Delsarte–Yudin bounds for 28 particles on the sphere S² with the Riesz repulsion 1/r⁵

N = 28 classical particles lie on the unit sphere in ℝ³, and r is the chord between two. The energy E sums 1/r⁵ over all 378 pairs, and E₀ is its minimum.

Bounds are rounded outwards (lower ones down, upper ones up). Gaps come from the printed bounds, and shares of the gap are rounded so that they add up.

With t = x·y = 1 − r²/2, a pair has f(t) = 1/(2 − 2t)^(5/2). The zonal polynomials of S² are P₁ = t, P₂ = (3t² − 1)/2, P₃ = (5t³ − 3t)/2, P₄ = (35t⁴ − 30t² + 3)/8, P₅ = (63t⁵ − 70t³ + 15t)/8, P₆ = (231t⁶ − 315t⁴ + 105t² − 5)/16, P₇ = (429t⁷ − 693t⁵ + 315t³ − 35t)/16, … By the addition theorem, each structure factor S_k = 1 + (1/14) Σ_pairs P_k(t) is a sum of squares. For h = Σ c_k P_k,
E = 392 c₀ − 14 h(1) + Σ_pairs (f − h) + 14 Σ_(k≥1) c_k S_k,
so E₀ ≥ 392 c₀ − 14 h(1) if h ≤ f and c₁, c₂, … ≥ 0.

Where should h touch f? The uniform moments are ⟨t^j⟩ = 0, 1/3, 0, 1/5, 0, 1/7, 0, 1/9, 0, … If S₁ to S_m vanished, a particle's 27 partners would have Σ t^j = 28⟨t^j⟩ − 1 = −1, 25/3, −1, 23/5, −1, 3, −1, 19/9, −1, … up to j = m. Rule m, the Gauss or Radau quadrature for these sums, puts w partners at each root t of a polynomial. As f's derivatives are nonnegative, its Hermite interpolant there is an h ≤ f. Each has c_k ≥ 0, and proves E₀ ≥ 14 Σ w f. The last column is the rule's own 1 + Σ w P_(m+1)(t), which no real configuration can make negative. All entries are calculated from the unrounded t and w.
m | polynomial | t (w) | f(t) | lower bound | S_(m+1)
1 | 27t + 1 | −1/27 (27) | 0.1614 | 61 | −12
2 | (t + 1)(39t − 11) | −1 (6.72), 11/39 (20.28) | 0.03125, 0.4048 | 117 | −13
3 | 36t² + 3t − 11 | −0.596 (13.39), 0.513 (13.61) | 0.05493, 1.066 | 213 | −8.6
4 | (t + 1)(55t² − 16t − 11) | −1 (2.96), −0.325 (13.66), 0.616 (10.38) | 0.03125, 0.08751, 1.931 | 298 | −8.6
5 | 95t³ + 15t² − 51t − 3 | −0.788 (7.31), −0.058 (11.77), 0.688 (7.91) | 0.04134, 0.1535, 3.264 | 391 | −5.8
6 | (t + 1)(70t³ − 15t² − 30t + 3) | −1 (1.62), −0.607 (8.53), 0.097 (10.23), 0.724 (6.62) | 0.03125, 0.05396, 0.2284, 4.429 | 450.6 | −4.9
7 | 105t⁴ + 35t³ − 75t² − 15t + 6 | −0.877 (4.31), −0.413 (8.21), 0.212 (8.66), 0.745 (5.82) | 0.03661, 0.07452, 0.3206, 5.376 | 487.6 | −2.0
8 | (t + 1)(63t⁴ + 7t³ − 42t² − 3t + 3) | −1 (0.84), −0.785 (4.93), −0.325 (7.63), 0.249 (7.99), 0.750 (5.61) | 0.03125, 0.04154, 0.08746, 0.3616, 5.644 | 496.1 | 2.1
At m = 9, 189t⁵ + 315t⁴ − 70t³ − 210t² − 15t + 15 has a root outside (−1, 1). Rule 8 has S₁₀ = 8.4, S₁₁ = −2.1, S₁₂ = −1.1, S₁₃ = 0.52, S₁₄ = 0.65.

For an explicit h of degree 6, round the nodes to −1, −0.6, −0.6, 0.1, 0.1, 0.7, 0.7 (doubled where h is tangent). Calculated unrounded and shown to 3 decimals, f's divided differences are
order 0: 0.031, 0.055, 0.055, 0.23, 0.23, 3.586, 3.586
order 1: 0.058, 0.085, 0.251, 0.639, 5.593, 29.884
order 2: 0.067, 0.236, 0.555, 8.257, 40.485
order 3: 0.154, 0.455, 5.925, 53.712
order 4: 0.274, 4.208, 36.759
order 5: 2.314, 25.04
order 6: 13.368
h = 0.031 + 0.058(t + 1) + 0.067(t + 1)(t + 0.6) + 0.154(t + 1)(t + 0.6)² + 0.274(t + 1)(t + 0.6)²(t − 0.1) + 2.314(t + 1)(t + 0.6)²(t − 0.1)² + 13.368(t + 1)(t + 0.6)²(t − 0.1)²(t − 0.7)
= 0.15 + 0.907t − 0.475t² − 6.295t³ + 1.292t⁴ + 19.692t⁵ + 13.368t⁶
= 2.16 + 5.57 P₁ + 6.788 P₂ + 6.234 P₃ + 4.462 P₄ + 2.501 P₅ + 0.926 P₆.
Here f − h = (t + 1)(t + 0.6)²(t − 0.1)²(t − 0.7)² f⁽⁷⁾(ξ)/5040 ≥ 0, h(1) = 28.641 and E₀ ≥ 445.

Rule 8 violates S₁₁ ≥ 0. Linear programs go further, with h ≤ f proved in interval arithmetic.
degree | k > 8 held at S_k ≈ 0 | nearest shells t (w) with w ≥ 0.01, uncertified | lower bound | next S_k ≤ −0.002 (k ≤ 26) | seconds
11 | 11 | −0.313 (7.44), 0.252 (7.91), 0.75 (5.6) | 496.6 | S₁₂ = −3.3 | 0.06
12 | 11, 12 | −0.24 (5.51), 0.262 (7.62), 0.751 (5.56) | 497.6 | S₁₃ = −3.0 | 0.06
13 | 11, 12, 13 | −0.07 (3), 0.279 (6.95), 0.752 (5.52) | 498.8 | S₁₄ = −2.5 | 0.07
14 | 11, 12, 13, 14 | 0.07 (3.37), 0.305 (5.64), 0.752 (5.48) | 499.8 | S₁₅ = −1.7 | 0.06
26 | 11, 12, 13, 14, 15, 22, 23, 24 | 0.136 (4.27), 0.331 (4.32), 0.753 (5.45) | 500.3 | – | 0.1

The best of 1000 numerical descents has, numerically, the point group T, 3 kinds of site (12 + 12 + 4) and the Delaunay coordinations 5 (×12), 6 (×16), with t from −0.978 to 0.787. Its verified energy gives 500.3 ≤ E₀ ≤ 513.0. Relative to the upper bound, the gap is 88% at degree 1, 77% at 2, 58% at 3, 42% at 4, 24% at 5, 12% at 6, 5.0% at 7, 3.3% at 8, 3.2% at 11, 3.0% at 12, 2.8% at 13, 2.6% at 14 and 2.5% at 26.

Of the remaining gap of 12.7, Σ (f − h) supplies 64.1% (all shares are uncertified, and from unrounded values). Here the trial's pairs are assigned to the relaxed optimum's nearest shell in t, for the first 7 of 10:
r | partners, relaxed | partners, trial | share of gap
0.703 | 5.45 | 5.57 | 60.6%
1.157 | 4.32 | 4.71 | 2.2%
1.314 | 4.27 | 2.57 | under 0.1%
1.377 | 0.059 | 1.71 | under 0.1%
1.619 | 5.68 | 5.14 | 0.6%
1.762 | 2.59 | 2.57 | 0.2%
1.870 | 0.60 | 0.86 | 0.1%
The S_k supply 35.9%, with 5.0% from those that the next table leaves out. Forbidding P_k at degree 26 adds the last column to the relative gap. A 0 means zero within the solvers' tolerance.
k | c_k | relaxed S_k | trial S_k | share of gap | loss
1 | 8.19 | 0 | 0 | 0% | 94%
2 | 10.6 | 0 | 0 | 0% | 82%
4 | 8.66 | 0 | 0.0072 | 6.9% | 49%
6 | 3.48 | 0 | 0.024 | 9.2% | 18%
7 | 1.54 | 0 | 0.012 | 2.0% | 8.5%
8 | 0.417 | 0 | 0.0026 | 0.1% | 1.1%
9 | 0 | 3.5 | 4.3 | 0% | 0
10 | 0 | 4.9 | 3.1 | 0% | 0
11 | 0.120 | 0 | 0.48 | 6.3% | 0.37%
12 | 0.187 | 0 | 0.31 | 6.4% | 0.40%

No slack term can exceed the gap, so a ground state has every r ≥ 0.5 (by interval bounds on the last f − h; the trial's least is 0.653) and S₁ ≤ 12.7/(14c₁) ≤ 0.12, or |Σx| ≤ 1.9.